Masses 1, 2, 4, 5 and 10 with charges 2, 2, 1, 1 and 2 in a 2D trap, at coupling 0.2

In the 2D continuum (ħ = 1), with no exchange symmetry imposed,
H = p₁²/2 + p₂²/4 + p₃²/8 + p₄²/10 + p₅²/20 + r₁² + r₂² + r₃²/2 + r₄²/2 + r₅² + 0.8/r₁₂ + 0.4/r₁₃ + 0.4/r₁₄ + 0.8/r₁₅ + 0.4/r₂₃ + 0.4/r₂₄ + 0.8/r₂₅ + 0.2/r₃₄ + 0.4/r₃₅ + 0.4/r₄₅.
Bound the lowest energy E.

Final and intermediate bounds are rounded outwards (lower ones down, upper ones up), with their coefficients rounded in the safe direction. The gap comes from the printed bounds.

1. No repulsion. Dropping the positive repulsion leaves independent oscillators, so E ≥ (√2 + 1 + 1/2 + √5/5 + √5/5) ≥ 3.808.

2. Tangents. By convexity in r², g/r ≥ 3g/(2d) − gr²/(2d³):
d = 1.4: 0.8/r₁₂ ≥ 0.8571 − 0.292r₁₂²/2
d = 1.4: 0.4/r₁₃ ≥ 0.4285 − 0.146r₁₃²/2
d = 1.4: 0.4/r₁₄ ≥ 0.4285 − 0.146r₁₄²/2
d = 1.3: 0.8/r₁₅ ≥ 0.9230 − 0.365r₁₅²/2
d = 1.3: 0.4/r₂₃ ≥ 0.4615 − 0.183r₂₃²/2
d = 1.3: 0.4/r₂₄ ≥ 0.4615 − 0.183r₂₄²/2
d = 1.2: 0.8/r₂₅ ≥ 1 − 0.463r₂₅²/2
d = 1.3: 0.2/r₃₄ ≥ 0.2307 − 0.092r₃₄²/2
d = 1.2: 0.4/r₃₅ ≥ 0.5 − 0.232r₃₅²/2
d = 1.2: 0.4/r₄₅ ≥ 0.5 − 0.232r₄₅²/2
The potential is then at least 5.7908 + Σ Kᵢⱼrᵢ·rⱼ/2, with K = [1.051, 0.292, 0.146, 0.146, 0.365; 0.292, 0.879, 0.183, 0.183, 0.463; 0.146, 0.183, 0.347, 0.092, 0.232; 0.146, 0.183, 0.092, 0.347, 0.232; 0.365, 0.463, 0.232, 0.232, 0.708].

3. A sum of squares. For symmetric B and the mass matrix M, Σ ‖(∇ⱼ + (Br)ⱼ)ψ‖²/(2mⱼ) ≥ 0 says that the kinetic energy plus r·BM⁻¹Br/2 is at least Σ Bᵢᵢ/mᵢ. B = [1, 0.17, 0.1, 0.1, 0.26; 0.17, 1.26, 0.16, 0.17, 0.47; 0.1, 0.16, 1.08, 0.11, 0.33; 0.1, 0.17, 0.11, 1.2, 0.35; 0.26, 0.47, 0.33, 0.35, 2.15] leaves
K − BM⁻¹B = [0.02529, −0.00472, −0.00538, −0.0043, −0.0061; −0.00472, 0.02203, 0.00275, −0.00275, −0.00345; −0.00538, 0.00275, 0.01929, 0.00075, 0.00065; −0.0043, −0.00275, 0.00075, 0.019275, −0.002275; −0.0061, −0.00345, 0.00065, −0.002275, 0.015975],
which is diagonally dominant, hence nonnegative. Dropping it, E ≥ 5.7908 + (1 + 1.26/2 + 1.08/4 + 1.2/5 + 2.15/10) ≥ 8.145.

4. A Gaussian trial state. In exp(−r·Cr/20), ⟨pᵢ²⟩ = Cᵢᵢ/10, and each Cartesian component has the covariance 5C⁻¹. A component of rᵢⱼ has the variance σ² = 5(C⁻¹ᵢᵢ + C⁻¹ⱼⱼ − 2C⁻¹ᵢⱼ), and ⟨1/rᵢⱼ⟩ = √(π/2)/σ. Take C = [9, 2, 1, 1, 3; 2, 12, 2, 2, 5; 1, 2, 10, 1, 3; 1, 2, 1, 10, 4; 3, 5, 3, 4, 19], whose leading minors are 9, 104, 1000, 9576, 144575, with C⁻¹ = [17281, −1836, −703, −477, −2034; −1836, 14041, −1632, −1313, −2871; −703, −1632, 15439, −424, −1808; −477, −1313, −424, 15959, −2872; −2034, −2871, −1808, −2872, 9576]/144575.
Kinetic energy: 0.05(9 + 12/2 + 10/4 + 10/5 + 19/10) = 1.07
Trap: 5(2·17281 + 2·14041 + 15439 + 15959 + 2·9576)/144575 ≤ 3.9148
Repulsion: √(14457.5π)·(0.8/√34994 + 0.4/√34126 + 0.4/√34194 + 0.8/√30925 + 0.4/√32744 + 0.4/√32626 + 0.8/√29359 + 0.2/√32246 + 0.4/√28631 + 0.4/√31279) ≤ 5.9647
So E ≤ 1.07 + 3.9148 + 5.9647 ≤ 10.950.

Result: 8.145 ≤ E ≤ 10.950. The gap is 39.3% of the trial energy's rise above step 1, 7.142.